The fifth electron miniband of a nonpolar GaN/AlGaN superlattice with eight layers in 14.9 nm

At zero in-plane momentum, an electron's envelope u(z) has H = −(d/dz) p (d/dz) + V, with p = (38.1/m) meV nm² for a relative mass m. These model layers repeat without end:

layer | material | d (nm) | V (meV) | m
1 | Al0.5Ga0.5N | 0.8 | 850 | 0.26
2 | GaN | 3.5 | 0 | 0.2
3 | Al0.5Ga0.5N | 0.8 | 850 | 0.26
4 | GaN | 3.5 | 0 | 0.2
5 | Al0.5Ga0.5N | 0.5 | 850 | 0.26
6 | GaN | 2 | 0 | 0.2
7 | Al0.5Ga0.5N | 0.8 | 850 | 0.26
8 | GaN | 3 | 0 | 0.2

Enclose miniband 5 for all Bloch vectors, in meV.

All bounds are rounded outwards (lower ones down, upper ones up). Widths, gaps and percentages come from the printed bounds.

A free (Neumann) cut lets u jump, so it can only lower the levels. A hard (Dirichlet) one forces u = 0, and can only raise them. Neither leaves any dependence on the Bloch vector. Cutting all eight interfaces leaves boxes with levels V + p(jπ/d)², from j = 0 if free and j = 1 if hard. Here p ≈ 146.538, 190.50, 146.538, 190.50, 146.538, 190.50, 146.538, 190.50 and pπ²/d² ≈ 2259.8, 153.48, 2259.8, 153.48, 5785.1, 470.04, 2259.8, 208.91. Rounded outwards, the free levels start 0, 0, 0, 0, 153, 153 and the hard ones 154, 154, 209, 471, 614, 614.

Cutting through the middles of layers 1, 3, 5 and 7 leaves four wells.

between layers | lowest free levels ≥ | lowest hard levels ≤
1 and 3 | 76.7, 306.1 | 101.6, 407.6, 920.8
3 and 5 | 69.9, 290.0, 674.2 | 107.1, 429.4
5 and 7 | 141.3, 606.9 | 260.2, 1050.1
7 and 1 | 94.9, 378.1 | 130.1, 522.7

Sorted, these put miniband 5 in [290.0, 407.6] and miniband 6 above 306.1, which doesn't separate them.

Each level is certified by a count. A layer's solution with end values u and w gives ⟨H − E⟩ = a(u² + w²) − 2buw, where q = √(|E − V|/p), a = pq cot qd and b = pq/sin qd (hyperbolic if E < V). Adding these forms gives an exact Schur complement, a cyclic matrix in which neighbouring interfaces couple by −b (the last by +b if u is antiperiodic). So the levels below E number Σ ⌊qd/π⌋, over layers with E > V, plus that matrix's negative pivots (Wittrick–Williams).

By Floquet theory the bottom of miniband 5 is the fifth periodic level. At E = 326.3, with p and q unrounded in the later columns:

layer | E − V | q | qd | a | b
1 | −523.7 | 1.8905 | 1.512 | 305.31 | 128.34
2 | 326.3 | 1.3088 | 4.581 | 33.03 | −251.50
3 | −523.7 | 1.8905 | 1.512 | 305.31 | 128.34
4 | 326.3 | 1.3088 | 4.581 | 33.03 | −251.50
5 | −523.7 | 1.8905 | 0.945 | 375.57 | 253.59
6 | 326.3 | 1.3088 | 2.618 | −431.37 | 498.24
7 | −523.7 | 1.8905 | 1.512 | 305.31 | 128.34
8 | 326.3 | 1.3088 | 3.926 | 249.67 | −352.84

From the interface before layer 1, the diagonal is 554.98, 338.34, 338.34, 338.34, 408.60, −55.80, −126.06, 554.98 and the corner entry 352.84. These rounded entries have pivots 555, 309, 133, 215, 114, −619, 275, 2.8, of the same signs as the exact ones, so the count is 3 + 1 = 4 and the bottom is above 326.3.

The top of miniband 5 is the fifth antiperiodic level. At E = 331.8:

layer | E − V | q | qd | a | b
1 | −518.2 | 1.8805 | 1.504 | 304.18 | 128.79
2 | 331.8 | 1.3197 | 4.619 | 23.52 | −252.51
3 | −518.2 | 1.8805 | 1.504 | 304.18 | 128.79
4 | 331.8 | 1.3197 | 4.619 | 23.52 | −252.51
5 | −518.2 | 1.8805 | 0.940 | 374.75 | 253.97
6 | 331.8 | 1.3197 | 2.639 | −457.92 | 522.40
7 | −518.2 | 1.8805 | 1.504 | 304.18 | 128.79
8 | 331.8 | 1.3197 | 3.959 | 235.70 | −344.62

From the interface before layer 1, the diagonal is 539.88, 327.70, 327.70, 327.70, 398.27, −83.17, −153.74, 539.88 and the corner entry −344.62. These rounded entries have pivots 540, 297, 113, 181, 45.8, −1491, 29.3, −55.3, of the same signs as the exact ones, so the count is 3 + 2 = 5 and the top is below 331.8.

Bisecting on the same count gives the levels for each choice of cut:

cut at | bottom ≥ | top ≤ | excess over the last row's width | time
every interface | 153 | 614 | 8501% | –
every barrier | 290.0 | 407.6 | 2094% | 0.8 s
middle of layer 1 only | 316.5 | 341.9 | 374% | 0.1 s on average
middle of layer 2 only | 191 | 341 | 2699% | –
middle of layer 3 only | 323.2 | 366.3 | 704% | –
middle of layer 4 only | 201 | 363 | 2922% | –
middle of layer 5 only | 301.1 | 336.5 | 560% | –
middle of layer 6 only | 196 | 366 | 3072% | –
middle of layer 7 only | 326.34 | 331.98 | 5.2% | –
middle of layer 8 only | 194 | 371 | 3202% | –
no cut | 326.35 | 331.71 | – | 0.1 s

The free cut in layer 5 loses about 25 at the bottom. Adding γu² just after it and subtracting γu² just before it changes nothing in the uncut crystal, but makes the bound 321.41 at γ = −180, 326.34 at γ = −350 and 276.15 at γ = −700 meV nm. These γ are chosen from the uncut crystal's edge state, as about half, once and twice its p(du/dz)/u ≈ −352 there.

With no cut, the bottom is also at most 326.36 and the top at least 331.70, so the width lies in [5.34, 5.36]. Miniband 4 ends in [191.61, 191.62], so the gap below lies in [134.73, 134.75]. Miniband 6 starts in [370.66, 370.67], so the gap above lies in [38.95, 38.97].